Bounds on ground-state correlations in the ionic t–V model on the two-leg ladder at n = 1/2

Spinless fermions move on an infinite one-dimensional lattice with sites A, B, C and D in each cell. Each cell's bonds, with the far end's cell offset in brackets, are of two types:
  α (legs): A–C, B–D, C–A(1), D–B(1), with t = 1
  β (rungs): A–B, C–D, with t = 1.5
Each site has three bonds.

  H = Σ_bonds [−t T_ij + V q_i q_j] + Σ_sites ε q_i,

with T_ij = c†_i c_j + h.c. and q_i = n_i − ½. Here V = 1.5; ε = 0.25 on A and D; ε = −0.25 on B and C. There are n = 1/2 fermions per site, or 2 per cell, and e is the ground-state energy per site. What can be proved about ⟨q(A0)⟩ and ⟨T(A0,B0)⟩ and about other local means, in any ground state averaged over the translations and point symmetries of H? Sites are named by position, so B1 is site B of cell 1.

Bounds and proved ranges are rounded outwards (lower ends down, upper ends up). Percentages and ratios come from the printed numbers.

Averaging also over the particle–hole symmetry changes none of the means bounded here. The state's expectation values (moments) have the given density, and obey four more kinds of constraint. Minimizing and maximizing a mean over all symmetric moments that do so is a semidefinite program, whose dual certifies the range.

Positivity: ⟨O†O⟩ ≥ 0 for every O on one bond, and for all linear combinations of the following. Operators are taken from windows: those of radius 0 to 9, counted in bonds, around the sites A0 B0 C0 D0 A1 B1 hold 6, 10, 14, 18, …, 38 and 42 sites. The largest supplies c_i. That of radius 6 supplies n_i; c†_i c_j; c_i c_j; q_i c_j. Here a pair i, j is a bond. Adjoints are included. Positivity is also imposed for all O on the sites A0 B0 C0 D0 A1 B1. These involve 621 moments and give e ≥ −1.12611.

Energy: a ground state lies below every trial state. Uncorrelated sites, filled at random so as to minimize just the on-site terms, have energy −0.6875. A Hartree–Fock state with about equal densities on equivalent sites gives e ≤ −1.11796. A matrix-product state of bond dimension 16 gives e ≤ −1.12142. So the moments' energy is held below −1.12142.

Stationarity: ⟨[H, O]⟩ = 0 for every number-conserving O. A search among O of low degree gave 21 independent equations with no new moments, raising the bound to −1.12563. Examples follow.
O = c†_i c_j − h.c., with i = B0, j = A0, gives after merging equivalent terms
  −3⟨q(A0)⟩ + 3⟨q(B0)⟩ − 0.5⟨T(A0,B0)⟩ − 2⟨T(A0,D0)⟩ + 2⟨T(B0,C0)⟩ − 3⟨q(C0) T(A0,B0)⟩ + 3⟨q(D0) T(A0,B0)⟩ = 0.
From the best trial state's unrounded means these terms are about 1.039, 1.039, −0.254, −0.333, −0.333, −0.579 and −0.579, which cancel to three decimals. Without stationarity, the moments found at the lowest and highest ⟨q(A0)⟩ make it 0.24 and −0.12.
O = c†_i c_j − h.c., with i = C1, j = A1, gives after merging equivalent terms
  −2⟨q(A1)⟩ + 2⟨q(B1)⟩ − 0.5⟨T(A1,C1)⟩ − 1.5⟨T(A1,D1)⟩ + 1.5⟨T(B1,C1)⟩ − ⟨T(A1,A2)⟩ + ⟨T(C0,C1)⟩ − 1.5⟨q(B1) T(A1,C1)⟩ + 1.5⟨q(D1) T(A1,C1)⟩ + 1.5⟨q(A1) T(C1,A2)⟩ − 1.5⟨q(C0) T(A1,C1)⟩ = 0.
From the best trial state's unrounded means these terms are about 0.69290, 0.69290, −0.14717, −0.24998, −0.24998, −0.00280, −0.00280, −0.21867, −0.21867, −0.14787 and −0.14787, with sum −0.00001. Without stationarity, the moments found at the lowest and highest ⟨q(A0)⟩ make it 0.15 and −0.07.

Stability: the state is a ground state of H − μN for some chemical potential μ, so ⟨O†[H − μN, O]⟩ ≥ 0. This is imposed for linear combinations of one-site operators from the window of radius 6. Particle–hole symmetry allows μ = 0, so they may add or remove particles. For Hermitian O it is the sum rule ⟨[O, [H, O]]⟩ ≥ 0:
  O = q(A0) gives 1.5⟨T(A0,B0)⟩ + 2⟨T(A0,C0)⟩ ≥ 0.

The table has the proved ranges as constraints are added, and then as some are weakened again.
constraints | ⟨q(A0)⟩ | ⟨T(A0,B0)⟩ | seconds
single bonds and energy | −0.485 to 0.462 | −0.599 to 1.000 | <0.1
positivity and energy | −0.367 to −0.257 | 0.407 to 0.590 | 11
+ stationarity | −0.350 to −0.274 | 0.455 to 0.531 | 12
+ stability | −0.350 to −0.274 | 0.455 to 0.531 | 11
no energy ceiling | −0.355 to 0.304 | −0.008 to 0.905 | 11
no energy ceiling and no stability | −0.355 to 0.311 | −0.938 to 0.905 | 9
For ⟨q(A0)⟩, stationarity narrows the range by 31%. With no ceiling it is 8.7 times as wide. For ⟨T(A0,B0)⟩, stationarity narrows the range by 58%. With no ceiling it is 12 times as wide, and there stability cuts 50% of the range.

With all constraints, the proved ranges are these, beside uncertified values.
mean | bonds apart | proved range | best trial state | mean field
⟨q(A0)⟩ | 0 | −0.350 to −0.274 | −0.346 | −0.353
⟨T(A0,B0)⟩ | 1 | 0.455 to 0.531 | 0.507 | 0.500
⟨T(A0,C0)⟩ | 1 | 0.282 to 0.348 | 0.294 | 0.295
⟨q(A0) q(C0)⟩ | 1 | −0.154 to −0.141 | −0.147 | −0.146
⟨q(A0) q(B0)⟩ | 1 | −0.190 to −0.170 | −0.186 | −0.187

The ranges prove, for instance, ⟨T(A0,B0)⟩ > ⟨T(A0,C0)⟩ and ⟨q(A0) q(C0)⟩ > ⟨q(A0) q(B0)⟩. They exclude the mean-field value of ⟨q(A0)⟩. The energy itself is known to 0.97% of the 0.43392 gained over the uncorrelated sites: −1.12563 ≤ e ≤ −1.12142.